Coupled CH₃ tops in 2,5-dimethylthiophene

In 2,5-dimethylthiophene (SMILES Cc1ccc(C)s1), top 1 is a CH₃ on C and top 2 a CH₃ on C. Let φᵢ be top i's angle from the potential's minimum, right-handed about the bond that points out to it. With pᵢ = −i∂/∂φᵢ, yᵢ = 1 − cos 3φᵢ and sᵢ = sin 3φᵢ, the model on the torus is, in cm⁻¹,

H = 5.46p₁² + 5.46p₂² − 0.32p₁p₂ + 92y₁ + 92y₂ − 4y₁y₂ − s₁s₂.

The potential was fitted to MP2/def2-TZVP energies of relaxed structures (rms error 10 cm⁻¹), and the kinetic terms come from the moments of inertia; the rounded numbers define H. Each pᵢ is conserved modulo 3. Let E(σ₁,σ₂) be the lowest level with pᵢ ≡ σᵢ, and bound E(0,0), E(1,0), E(1,1) and E(1,−1) well enough to order them. All claims are about this model, not about experiment.

Bounds, including derived ones and the separated tops' levels, are rounded outwards (lower ones down, upper ones up), unless marked ≈. The percentage comes from the printed numbers.

First separate the tops, using −0.32p₁p₂ ≥ −0.16(p₁² + p₂²), −4y₁y₂ ≥ −2(y₁² + y₂²) and −s₁s₂ ≥ −0.5(s₁² + s₂²), with y² = 2y − s². Then H ≥ h₁ + h₂, with h₁ = 5.3p₁² + 88y₁ + 1.5s₁² and h₂ the same for top 2. Plane waves with a bounded tail give their two lowest levels from below: h₁ has 42.938 and 123.948 for σ = 0, and 43.179 and 119.102 for σ = ±1. The sum of the two tops' lowest levels bounds a sector's lowest level. The smaller sum with one top excited, β, bounds its next level.

sector | separable bound | β
(0,0) | 85.876 | 166.886
(1,0) | 86.117 | 162.04
(1,1) | 86.358 | 162.281
(1,−1) | 86.358 | 162.281

Against the upper bound E(0,0) ≤ 87.8259858 found below, this is 1.95 too low (2.2% of E(0,0), in 300 ms), whereas the product state closest to the last Ritz vector below gives E(0,0) ≤ 87.8308, 0.0048 higher. Switching on one coupling at a time (uncertified), −0.32p₁p₂ moves the level by −0.0079 and leaves a slack of 1.2; −4y₁y₂ moves the level by −0.28 and leaves a slack of 0.47; −s₁s₂ moves the level by −0.00068 and leaves a slack of 0.35.

In waves with pᵢ = σᵢ + 3kᵢ, the diagonal is the kinetic energy plus 180, and the elements for a step in (p₁, p₂) are −44 for ±(3, 0), −44 for ±(0, 3), −0.75 for ±(3, 3) and −1.25 for ±(3, −3). Keep |kᵢ| ≤ M. The Ritz vector's mean and variance, evaluated exactly, go into Temple's inequality with β. In the table it first beats the separable bound at M = 2, where it is 87.9300 − 49.721/(166.886 − 87.9300) ≈ 87.300 for E(0,0). Differences between sectors are taken before the levels' bounds are rounded.

M | E(0,0) | E(1,0) − E(0,0) | E(1,1) − E(1,−1) | time
1 | [75, 94] | [−20, 20] | [−25, 25] | –
2 | [87.30, 87.93] | [−0.7, 1.0] | [−1.3, 1.3] | 10 ms
3 | [87.8208, 87.8266] | [0.237, 0.256] | [−0.018, 0.017] | 30 ms
4 | [87.825969, 87.825987] | [0.24872, 0.24880] | [−0.00061, −0.00045] | 50 ms
5 | [87.8259857, 87.8259858] | [0.24877, 0.24878] | [−0.00052824, −0.00052799] | 200 ms

The sign of E(1,0) − E(0,0) is fixed at M = 3 and the sign of E(1,1) − E(1,−1) is fixed at M = 4. The last row's bounds also put E(1,1) − E(1,0) in [0.24817, 0.24818], so the order in 2,5-dimethylthiophene is E(0,0) < E(1,0) < E(1,1) < E(1,−1). The splitting E(1,0) − E(0,0) is 7.4579 to 7.4583 GHz. For independent tops the splittings would add; here the mean of E(1,±1) departs from that by an amount in [−0.000336, −0.000335]. Alone, and uncertified, −0.32p₁p₂ would make E(1,1) − E(1,−1) equal to −0.00046, and −s₁s₂ to 1.5×10⁻¹⁰.

Gaps and ratios use the printed bounds unless stated. Intermediate decimals and uncertified values are each rounded from full precision. The conclusions use the row M = 5.